How low can the lattice energy of rigid-ion Mn₂PF be, over all crystal structures?

Ions are modelled as classical hard spheres with central point charges: Mn²⁺ of radius 0.85 Å, P³⁻ of radius 2.1 Å and F⁻ of radius 1.35 Å. Two ions that don't overlap have the energy Z_i Z_j/r, with r in Å, so the unit is e²/(4πε₀ Å), about 14.4 eV. The radii only define a model, which needn't reproduce a real compound. Bound E₀, the infimum of the Ewald energy per formula unit over all periodic arrangements with the composition Mn₂PF, at any density and with any cell.

Bounds are rounded outwards (lower ones down, upper ones up), and the separate crystals' energies up. Gaps come from the printed bounds, as does the final percentage saved, which is rounded up.

Onsager spreads each charge over its ion's surface. By Newton's theorem no pair energy changes, and the total with the self-energies Z²/(2R) is a nonnegative field energy. So E₀ ≥ −(8/0.85 + 9/2.1 + 1/1.35)/2 ≈ −(9.4118 + 4.2857 + 0.7407)/2 ≥ −7.22. Shells of like sign may overlap, since that only lowers their repulsion. So the cations' shells can grow by δ if the anions' shrink by δ. The best δ solves 8/(0.85 + δ)² = 9/(2.1 − δ)² + 1/(1.35 − δ)², and δ = 0.46 gives E₀ ≥ −(8/1.31 + 9/1.64 + 1/0.89)/2 ≈ −(6.1069 + 5.4878 + 1.1236)/2 ≥ −6.36.

The contact distances are Mn–Mn 1.7, Mn–P 2.95, Mn–F 2.2, P–P 4.2, P–F 3.45, F–F 2.7, and the radius ratios are 0.40 and 0.63. Each structure type (or its antitype) below has its free parameters tuned within a range and is shrunk until ions touch. Only the nearest shells are listed.
type | P around Mn | F around Mn | touching, to 0.5% | volume (Å³) | E, at most
γ-LiFeO₂ (c/a = 2.3) | 3 at 2.95, 4 at 5.59 | 2 at 2.95, 1 at 3.76 | Mn–P | 115 | −5.129
α-NaFeO₂ (c/a = 3.8) | 3 at 2.95, 1 at 4.14 | 3 at 2.89, 1 at 4.28 | Mn–P | 95.4 | −5.106
chalcopyrite (c/a = 1.78) | 2 at 2.95, 2 at 4.60 | 2 at 2.36, 2 at 4.93 | Mn–P, P–P | 110 | −4.904
The first is I4₁/amd (origin choice 1) with a = 5.845 and c/a = 2.297, P at (0, 0, 0), F at (0, 0, 1/2), Mn at (0, 0, 0.22). Separate crystals, (1/2) Mn₃P₂ (corundum type, −8.4759 each) + (1/2) MnF₂ (rutile type, −2.1866 each), give −5.331, which is lower.
The γ-LiFeO₂ type lies 1.231 above the better smearing bound. No shells overlap in it, so all of that is field energy.

More generally, replace each pair energy by a smooth h_ij(r) that is no larger beyond contact. If the matrix of Fourier transforms ĥ_ij(k) is positive semidefinite, the sum of h over all pairs and self-pairs is a sum of squares over k, so E₀ ≥ −[2h_MnMn(0) + h_PP(0) + h_FF(0)]/2. A semidefinite program takes h_ij as a Gaussian-smoothed pair energy plus a polynomial in r² times a Gaussian, and interval arithmetic verifies it. Its dual is the relaxed optimum, a set of neighbour shells (uncertified, and counted only above 0.02 neighbours) that no crystal need have. Gaps are relative to the best lattice energy found.
method | P touching Mn | F touching Mn | h_MnMn(0), h_PP(0), h_FF(0) | lower bound | gap | seconds (per Gaussian width)
ionic radii | – | – | 4.706, 4.286, 0.741 | −7.22 | 35% | –
shifted radii | – | – | 3.053, 5.488, 1.124 | −6.36 | 19% | –
degree 3 | 5.01 | 2.76 | 2.5722, 5.2872, 1.1734 | −5.803 | 8.9% | 1.3
degree 7 | 4.57 | 2.26 | 2.431, 5.366, 1.125 | −5.677 | 6.5% | 1.6
degree 15 | 4.49 | 2.18 | 2.420, 5.361, 1.114 | −5.658 | 6.1% | 3.4
degree 23 | 4.49 | 2.18 | 2.421, 5.359, 1.114 | −5.658 | 6.1% | 5.1
So −5.658 ≤ E₀ ≤ −5.331.

nearest shells | relaxed optimum | γ-LiFeO₂ type
Mn around Mn | 10.7 at 3.53, 19 at 5.53 | 2 at 3.88, 4 at 4.21
P around Mn | 4.49 at 2.95, 4.11 at 5.00 | 3 at 2.95, 4 at 5.59
F around Mn | 2.18 at 2.20, 2.71 at 4.07 | 2 at 2.95, 1 at 3.76
P around P | 7.69 at 4.20, 10.6 at 5.97 | 4 at 4.45, 4 at 5.84
F around P | 6.62 at 3.45, 5.4 at 5.20 | 4 at 4.13, 4 at 4.45
F around F | 1.04 at 2.70, 3.25 at 4.41 | 4 at 4.45, 4 at 5.84
Without the hard cores between like charges, the bound falls to −5.699, and the optimum has P–F pairs at 3.22 and F–F pairs at 2.21.

So forming Mn₂PF from the separate crystals above can save at most 6.2% of their lattice energy.